BeHe₃⁹⁺ as a chain of two pairs, lowest π state: a two-sided bound from Temple's inequality, with the next level bounded by Sturmians

An electron moves around these fixed nuclei, with positions (x, y, z) in bohr:
  1: charge 4 at (0, 0, −0.509)
  2: charge 2 at (0, 0, 0.291)
  3: charge 2 at (0, 0, 1.491)
  4: charge 2 at (0, 0, 2.291)
E is the lowest level that is odd in x. In atomic units, without the constant repulsion between the nuclei, H = −∇²/2 + V, where V is the sum over the nuclei of −(charge)/(distance from the nucleus). The lowest such state is χ = x times a positive function, as it has no nodes beyond those that its symmetry forces. Since ∇²χ = 0, ∇²(χf) = χΔf, where Δf = ∇²f + 2∇χ·∇f/χ.
A variational calculation with many Gaussians gives E ≈ −5.714 (computed). It guides the search, but the proof does not rely on it. The task is to bound E from both sides, without a basis set. Proved bounds are rounded outwards at each step, and the window comes from the printed bounds.

Let E₁ be the next level among states that are odd in x and even in y, as the lowest one is. On these states (H − E)(H − E₁) ≥ 0, as no level lies between. For a trial state with mean ⟨H⟩ < E₁ and variance σ² = ⟨H²⟩ − ⟨H⟩², that gives
  ⟨H⟩ − σ²/(E₁ − ⟨H⟩) ≤ E ≤ ⟨H⟩ (Temple's inequality).
E₁ may be replaced by a proved lower bound that is still above ⟨H⟩, but not by a variational estimate, which is too high. So first bound E₁ from below.

Let T = (k² − ∇²)/2. By the Birman–Schwinger principle, H has as many levels below −k²/2 as −kT⁻¹V has eigenvalues above k. For one nucleus of charge Z, that operator's eigenvalues are Z/n, and its eigenfunctions are the Sturmians of shell n, which are hydrogen-like orbitals that all have the exponent k. Keep the shells n ≤ N on each nucleus, and raise its other eigenvalues to Z/(N + 1). In the inner product ⟨f|T|g⟩, that gives
  −kT⁻¹V ≤ C + F,
where the number C is the sum of Z/(N + 1) over the nuclei, and F is the sum of Z(1/n − 1/(N + 1)) times the projection on each shell that is kept. F has finite rank, so its eigenvalues are those of a small matrix of the Sturmians' overlaps. These are polynomials times exponentials, such as (1 + kR) exp(−kR) for two 1s Sturmians a distance R apart. If C plus F's second largest eigenvalue on these states is at most k, then E₁ ≥ −k²/2. Here are the smallest such k, rounded up, as shells are added:
  N | size of the matrix | C | k | F's two largest eigenvalues | −k²/2, rounded down
  2 | 4 | 3.333 | 3.79 | 0.733, 0.451 | −7.19
  3 | 12 | 2.500 | 3.32 | 1.223, 0.819 | −5.52
At k = 3.32, the condition was verified in interval arithmetic, which proves E₁ ≥ −5.52.

Terms that are alike share a coefficient, and are written as sums:
  Σ is over all the nuclei
  Σ_B is over nucleus 2
  Σ_C is over nucleus 3
  Σ_K is over the pair (1, 2), 0.80 apart
  Σ_L is over the pair (3, 4), 0.80 apart
  Σ_M is over the pair (2, 3), 1.2 apart
Inside a sum, a is the electron's distance from the first nucleus and b from the second. So |∇a| = 1 and Δa = 4/a, and c = ∇a·∇b is the cosine of the angle between the directions to the two nuclei. Also r² = x² + y² + z².

Now take ψ = χP, with P a combination of Slater-like functions, so that Hψ = χ(VP − ΔP/2). The variance is the mean square of Hψ/ψ − ⟨H⟩, the deviation of the local energy. The tables of regions show where that is large, but do not steer the search. Each round scans a fixed list of functions, with exponents and constants sized from the variational calculation, skipping any that are nearly combinations of those in use. Of the candidates that do not raise ⟨H⟩ too far, it keeps the one that gives the least σ². The others shown are sampled afterwards, favouring a low σ² or ⟨H⟩ but leaving out near-ties with the one kept. These rounds are only computed, and the last state is then treated rigorously.

Using the computed E, draw an exponent at random near 0.9√(−2E), and round it. Start with equal orbitals on all the nuclei, P = Σ(exp(−3.2a)).
Then ⟨H⟩ ≈ −4.84 and σ² ≈ 6.3. As ⟨H⟩ is above −5.52, this gives no lower bound yet.

Round 1. The variance comes from these regions:
  region | probability | share of σ² | mean deviation there
  within 0.3 of nucleus 1 | 1% | 3% | 3.4
  within 0.3 of nucleus 2 | 1% | 14% | 8
  within 0.3 of nucleus 3 | 1% | 18% | 10
  within 0.3 of nucleus 4 | 1% | 23% | 12
  elsewhere | 96% | 42% | −0.3
Some of the candidates have these Laplacians:
  f = exp(−3.2√(1 + r²)), Δf = (10.24r²/(1 + r²) + 3.2r²/((1 + r²)√(1 + r²)) − 16/√(1 + r²)) exp(−3.2√(1 + r²)).
  f = Σ_M((a + b) exp(−1.6a − 1.6b)), Δf = Σ_M((4/a − 6.4(a + b)/a + 4/b − 6.4(a + b)/b − 6.4(1 + c) + 5.12(1 + c)(a + b)) exp(−1.6a − 1.6b)).
  f = Σ_K(exp(−3.2b)/(3 + a)), Δf = Σ_K((−12.8/(b(3 + a)) + 10.24/(3 + a) − 4/(a(3 + a)²) + 6.4c/(3 + a)² + 2/(3 + a)³) exp(−3.2b)).
  f = Σ_K((a + b) exp(−1.6a − 1.6b)), Δf = Σ_K((4/a − 6.4(a + b)/a + 4/b − 6.4(a + b)/b − 6.4(1 + c) + 5.12(1 + c)(a + b)) exp(−1.6a − 1.6b)).
  f = Σ_M((a − b)² exp(−1.6a − 1.6b)), Δf = Σ_M((8(a − b)/a − 6.4(a − b)²/a − 8(a − b)/b − 6.4(a − b)²/b + 4(1 − c) + 5.12(1 + c)(a − b)²) exp(−1.6a − 1.6b)).
With the coefficients that minimize σ² for each of the 90 candidates, the results include:
  function | its coefficient | ⟨H⟩ | σ²
  exp(−3.2√(1 + r²)) | 49 | −5.625 | 0.687
  Σ_M((a + b) exp(−1.6a − 1.6b)) | 15 | −5.235 | 0.506
  Σ_K(exp(−3.2b)/(3 + a)) | no gain (meaning under about 1%)
  Σ_K((a + b) exp(−1.6a − 1.6b)) | 8.8 | −5.614 | 0.679
  Σ_M((a − b)² exp(−1.6a − 1.6b)) | −1.8 | −4.869 | 5.56
Keep Σ_M((a + b) exp(−1.6a − 1.6b)). Rounded, P = Σ(exp(−3.2a)) + 20 Σ_M((a + b) exp(−1.6a − 1.6b)).
Then ⟨H⟩ ≈ −5.222 and σ² ≈ 0.51. As ⟨H⟩ is above −5.52, this gives no lower bound yet.

Round 2. The variance comes from these regions:
  region | probability | share of σ² | mean deviation there
  within 0.3 of nucleus 1 | under 0.5% | 3% | −6
  within 0.3 of nucleus 3 | under 0.5% | 1% | 1.0
  within 0.3 of nucleus 4 | under 0.5% | 1% | 1.6
  over 2 from every nucleus | 2% | under 0.5% | 0.02
  elsewhere | 98% | 95% | within ±0.05
Some of the candidates have these Laplacians:
  f = Σ_K(exp(−2.56a − 0.64b)), Δf = Σ_K((−10.24/a − 2.56/b + 0.4096(17 + 8c)) exp(−2.56a − 0.64b)).
  f = Σ_L((a − b)² exp(−1.6a − 1.6b)), Δf = Σ_L((8(a − b)/a − 6.4(a − b)²/a − 8(a − b)/b − 6.4(a − b)²/b + 4(1 − c) + 5.12(1 + c)(a − b)²) exp(−1.6a − 1.6b)).
  f = Σ_K(exp(−3.2b)/(1 + a)), Δf = Σ_K((−12.8/(b(1 + a)) + 10.24/(1 + a) − 4/(a(1 + a)²) + 6.4c/(1 + a)² + 2/(1 + a)³) exp(−3.2b)).
  f = Σ_C(exp(−10a)), Δf = Σ_C((100 − 40/a) exp(−10a)).
With the coefficients that minimize σ² for each of the 89 candidates, the results include:
  function | its coefficient | ⟨H⟩ | σ²
  Σ_K(exp(−2.56a − 0.64b)) | 15 | −5.553 | 0.343
  Σ_L((a − b)² exp(−1.6a − 1.6b)) | −2.8 | −5.275 | 0.457
  Σ_K(exp(−3.2b)/(1 + a)) | no gain
  Σ_C(exp(−10a)) | −0.43 | −5.240 | 0.500
Keep Σ_K(exp(−2.56a − 0.64b)). Rounded, P = Σ(exp(−3.2a)) + 20 Σ_M((a + b) exp(−1.6a − 1.6b)) + 15 Σ_K(exp(−2.56a − 0.64b)).
Then ⟨H⟩ ≈ −5.5405 and σ² ≈ 0.34. Temple's correction is about 0.34/0.021 ≈ 16.

Round 3. The variance comes from these regions:
  region | probability | share of σ² | mean deviation there
  within 0.3 of nucleus 1 | 1% | 11% | 2.1
  within 0.3 of nucleus 2 | under 0.5% | 1% | −0.8
  within 0.3 of nucleus 3 | under 0.5% | 1% | 1.2
  within 0.3 of nucleus 4 | under 0.5% | 1% | 1.9
  in between | 97% | 86% | within ±0.05
  over 2 from every nucleus | 2% | under 0.5% | 0.20
Some of the candidates have these Laplacians:
  f = Σ_K(ab exp(−3a − 3b)), Δf = Σ_K((4a/b + 4b/a − 6a(3 + c) − 6b(3 + c) + 2c + 18ab(1 + c)) exp(−3a − 3b)).
  f = Σ_L(a exp(−3.2b)), Δf = Σ_L((4/a − 12.8a/b + 10.24a − 6.4c) exp(−3.2b)).
  f = Σ_M(a exp(−3.2b)), Δf = Σ_M((4/a − 12.8a/b + 10.24a − 6.4c) exp(−3.2b)).
  f = Σ_K((a − b)² exp(−1.6a − 1.6b)), Δf = Σ_K((8(a − b)/a − 6.4(a − b)²/a − 8(a − b)/b − 6.4(a − b)²/b + 4(1 − c) + 5.12(1 + c)(a − b)²) exp(−1.6a − 1.6b)).
With the coefficients that minimize σ² for each of the 88 candidates, the results include:
  function | its coefficient | ⟨H⟩ | σ²
  Σ_K((a + b) exp(−1.6a − 1.6b)) | 12 | −5.6973 | 0.0757
  exp(−3.2√(1 + r²)) | 69 | −5.7071 | 0.0514
  Σ_K(ab exp(−3a − 3b)) | 75 | −5.6212 | 0.223
  Σ_L(a exp(−3.2b)) | no gain
  Σ_M(a exp(−3.2b)) | no gain
  Σ_K((a − b)² exp(−1.6a − 1.6b)) | −3.6 | −5.5571 | 0.320
Keep exp(−3.2√(1 + r²)). Rounded, P = Σ(exp(−3.2a)) + 8 Σ_M((a + b) exp(−1.6a − 1.6b)) + 16 Σ_K(exp(−2.56a − 0.64b)) + 70 exp(−3.2√(1 + r²)).
Then ⟨H⟩ ≈ −5.707 and σ² ≈ 0.052. Temple's correction is about 0.052/0.19 ≈ 0.27.

Round 4. The variance comes from these regions:
  region | probability | share of σ² | mean deviation there
  within 0.3 of nucleus 1 | 1% | 4% | 0.25
  within 0.3 of nucleus 2 | 1% | 28% | −1.6
  within 0.3 of nucleus 3 | under 0.5% | 5% | 1.6
  within 0.3 of nucleus 4 | under 0.5% | 9% | 6
  in between | 97% | 54% | within ±0.005
  over 2 from every nucleus | 1% | under 0.5% | 0.10
Some of the candidates have these Laplacians:
  f = Σ_K(exp(−0.64a − 2.56b)), Δf = Σ_K((−2.56/a − 10.24/b + 0.4096(17 + 8c)) exp(−0.64a − 2.56b)).
  f = Σ_C(exp(−3.2a)/(3 + a)), Δf = Σ_C((−12.8/(a(3 + a)) + 10.24/(3 + a) − 4/(a(3 + a)²) + 6.4/(3 + a)² + 2/(3 + a)³) exp(−3.2a)).
  f = Σ_K(ab exp(−1.6a − 1.6b)), Δf = Σ_K((4a/b + 4b/a − 3.2a(3 + c) − 3.2b(3 + c) + 2c + 5.12ab(1 + c)) exp(−1.6a − 1.6b)).
  f = Σ_M(exp(−2.56a − 0.64b)), Δf = Σ_M((−10.24/a − 2.56/b + 0.4096(17 + 8c)) exp(−2.56a − 0.64b)).
  f = Σ_M(exp(−3.2a)/(1 + b)), Δf = Σ_M((−12.8/(a(1 + b)) + 10.24/(1 + b) − 4/(b(1 + b)²) + 6.4c/(1 + b)² + 2/(1 + b)³) exp(−3.2a)).
  f = Σ_M(a² exp(−3.2b)), Δf = Σ_M((10 − 12.8a²/b + 10.24a² − 12.8ac) exp(−3.2b)).
With the coefficients that minimize σ² for each of the 87 candidates, the results include:
  function | its coefficient | ⟨H⟩ | σ²
  Σ_K(exp(−0.64a − 2.56b)) | 7.6 | −5.7118 | 0.0132
  Σ_C(exp(−3.2a)/(3 + a)) | −1.4 | −5.7073 | 0.0484
  Σ_K(ab exp(−1.6a − 1.6b)) | −4.1 | −5.7079 | 0.0417
  Σ_M(exp(−2.56a − 0.64b)) | 10 | −5.7124 | 0.0108
  Σ_C(exp(−10a)) | −0.43 | −5.7071 | 0.0494
  Σ_M(exp(−3.2a)/(1 + b)) | 11 | −5.7124 | 0.0105
  Σ_M(a² exp(−3.2b)) | −0.27 | −5.7085 | 0.0487
Keep Σ_M(exp(−3.2a)/(1 + b)). Rounded, P = Σ(exp(−3.2a)) + 18 Σ_M((a + b) exp(−1.6a − 1.6b)) + 44 Σ_K(exp(−2.56a − 0.64b)) + 170 exp(−3.2√(1 + r²)) + 11 Σ_M(exp(−3.2a)/(1 + b)).
Then ⟨H⟩ ≈ −5.712 and σ² ≈ 0.011. Temple's correction is about 0.011/0.19 ≈ 0.058.

Round 5. The variance comes from these regions:
  region | probability | share of σ² | mean deviation there
  within 0.3 of nucleus 1 | 1% | 17% | 0.27
  within 0.3 of nucleus 2 | 1% | 8% | −0.08
  within 0.3 of nucleus 3 | under 0.5% | 1% | −0.3
  within 0.3 of nucleus 4 | under 0.5% | 3% | 1.7
  in between | 97% | 70% | within ±0.005
  over 2 from every nucleus | 1% | 1% | 0.07
Some of the candidates have these Laplacians:
  f = Σ_C(a exp(−6a)), Δf = Σ_C((4/a − 36 + 36a) exp(−6a)).
  f = Σ_K((b − a) exp(−3.2b)), Δf = Σ_K((−4/a + 4/b − 19.2 + 12.8a/b − 10.24a + 10.24b + 6.4c) exp(−3.2b)).
  f = Σ_L(exp(−3.2a)/(3 + b)), Δf = Σ_L((−12.8/(a(3 + b)) + 10.24/(3 + b) − 4/(b(3 + b)²) + 6.4c/(3 + b)² + 2/(3 + b)³) exp(−3.2a)).
  f = Σ_B(a² exp(−3.2a)), Δf = Σ_B((10 − 25.6a + 10.24a²) exp(−3.2a)).
With the coefficients that minimize σ² for each of the 86 candidates, the results include:
  function | its coefficient | ⟨H⟩ | σ²
  Σ_C(a exp(−6a)) | 4.6 | −5.7125 | 0.00972
  Σ_K(ab exp(−3a − 3b)) | 51 | −5.7127 | 0.00625
  Σ_K((a + b) exp(−1.6a − 1.6b)) | no gain
  Σ_K((b − a) exp(−3.2b)) | 5.2 | −5.7126 | 0.00675
  Σ_L(exp(−3.2a)/(3 + b)) | 3.9 | −5.7125 | 0.00975
  Σ_B(a² exp(−3.2a)) | −5.6 | −5.7128 | 0.00774
Keep Σ_K(ab exp(−3a − 3b)). Rounded, P = Σ(exp(−3.2a)) + 18 Σ_M((a + b) exp(−1.6a − 1.6b)) + 40 Σ_K(exp(−2.56a − 0.64b)) + 140 exp(−3.2√(1 + r²)) + 11 Σ_M(exp(−3.2a)/(1 + b)) + 50 Σ_K(ab exp(−3a − 3b)).
Then ⟨H⟩ ≈ −5.713 and σ² ≈ 0.0063. Temple's correction is about 0.0063/0.19 ≈ 0.033.

Round 6. The variance comes from these regions:
  region | probability | share of σ² | mean deviation there
  within 0.3 of nucleus 1 | 1% | 3% | 0.09
  within 0.3 of nucleus 2 | 1% | 12% | −0.05
  within 0.3 of nucleus 3 | under 0.5% | 1% | −0.09
  within 0.3 of nucleus 4 | under 0.5% | 6% | 1.8
  in between | 97% | 76% | within ±0.005
  over 2 from every nucleus | 1% | 2% | 0.07
Some of the candidates have these Laplacians:
  f = Σ_K((a² − b²) exp(−10a)), Δf = Σ_K((−80a + 40b²/a + 100a² − 100b² + 40bc) exp(−10a)).
  f = z² exp(−3.2√(1 + r²))/(1 + r²), Δf = (2/(1 + r²) − 28.8z²/((1 + r²)√(1 + r²)) − 18z²/(1 + r²)² + 10.24r²z²/(1 + r²)² + 16r²z²/((1 + r²)²√(1 + r²)) + 8r²z²/(1 + r²)³) exp(−3.2√(1 + r²)).
  f = Σ_L(ab exp(−3a − 3b)), Δf = Σ_L((4a/b + 4b/a − 6a(3 + c) − 6b(3 + c) + 2c + 18ab(1 + c)) exp(−3a − 3b)).
  f = Σ_K((b² − a²) exp(−6b)), Δf = Σ_K((24a²/b − 48b − 36a² + 24ac + 36b²) exp(−6b)).
  f = z² exp(−3.2√(2 + r²))/(2 + r²), Δf = (2/(2 + r²) − 28.8z²/((2 + r²)√(2 + r²)) − 18z²/(2 + r²)² + 10.24r²z²/(2 + r²)² + 16r²z²/((2 + r²)²√(2 + r²)) + 8r²z²/(2 + r²)³) exp(−3.2√(2 + r²)).
With the coefficients that minimize σ² for each of the 85 candidates, the results include:
  function | its coefficient | ⟨H⟩ | σ²
  Σ_K((a² − b²) exp(−10a)) | 0.70 | −5.71278 | 0.00603
  z² exp(−3.2√(1 + r²))/(1 + r²) | 23 | −5.71298 | 0.00551
  Σ_L(ab exp(−3a − 3b)) | 19 | −5.71282 | 0.00507
  Σ_K((b² − a²) exp(−6b)) | 2.0 | −5.71272 | 0.00525
  z² exp(−3.2√(2 + r²))/(2 + r²) | 84 | −5.71295 | 0.00566
Keep Σ_L(ab exp(−3a − 3b)). Rounded, P = Σ(exp(−3.2a)) + 19 Σ_M((a + b) exp(−1.6a − 1.6b)) + 42 Σ_K(exp(−2.56a − 0.64b)) + 150 exp(−3.2√(1 + r²)) + 11.8 Σ_M(exp(−3.2a)/(1 + b)) + 50 Σ_K(ab exp(−3a − 3b)) + 20 Σ_L(ab exp(−3a − 3b)).
Then ⟨H⟩ ≈ −5.713 and σ² ≈ 0.0052. Temple's correction is about 0.0052/0.19 ≈ 0.027.

Round 7. The variance comes from these regions:
  region | probability | share of σ² | mean deviation there
  within 0.3 of nucleus 1 | 1% | 3% | 0.05
  within 0.3 of nucleus 2 | 1% | 15% | −0.04
  within 0.3 of nucleus 3 | under 0.5% | 3% | −0.5
  within 0.3 of nucleus 4 | under 0.5% | 2% | 0.5
  in between | 97% | 75% | within ±0.005
  over 2 from every nucleus | 1% | 2% | 0.07
Some of the candidates have these Laplacians:
  f = Σ_L(exp(−1.6a − 1.6b)), Δf = Σ_L((−6.4/a − 6.4/b + 5.12(1 + c)) exp(−1.6a − 1.6b)).
  f = Σ_M(exp(−1.6a − 1.6b)), Δf = Σ_M((−6.4/a − 6.4/b + 5.12(1 + c)) exp(−1.6a − 1.6b)).
With the coefficients that minimize σ² for each of the 84 candidates, the results include:
  function | its coefficient | ⟨H⟩ | σ²
  Σ_K((b² − a²) exp(−6b)) | 2.2 | −5.71284 | 0.00399
  Σ_L(exp(−1.6a − 1.6b)) | no gain
  z² exp(−3.2√(1 + r²))/(1 + r²) | 26 | −5.71316 | 0.00424
  Σ_M((a − b)² exp(−1.6a − 1.6b)) | no gain
  Σ_M(exp(−1.6a − 1.6b)) | 5.2 | −5.71313 | 0.00384
Keep Σ_M(exp(−1.6a − 1.6b)). Rounded, P = Σ(exp(−3.2a)) + 19 Σ_M((a + b) exp(−1.6a − 1.6b)) + 49 Σ_K(exp(−2.56a − 0.64b)) + 170 exp(−3.2√(1 + r²)) + 12.5 Σ_M(exp(−3.2a)/(1 + b)) + 55 Σ_K(ab exp(−3a − 3b)) + 23 Σ_L(ab exp(−3a − 3b)) + 5 Σ_M(exp(−1.6a − 1.6b)).
Then ⟨H⟩ ≈ −5.713 and σ² ≈ 0.0039. Temple's correction is about 0.0039/0.19 ≈ 0.021.
One more round still finds a gain, but only seven rounds were planned, so stop here.

For the last state kept, integration with interval arithmetic on boxes, with separate bounds at the nuclei and far away, gives −5.7136 ≤ ⟨H⟩ ≤ −5.7127 and σ² ≤ 0.00399. Temple's correction is at most 0.00399/0.192 ≤ 0.0208, which proves −5.7344 ≤ E ≤ −5.7127, a window of 0.022.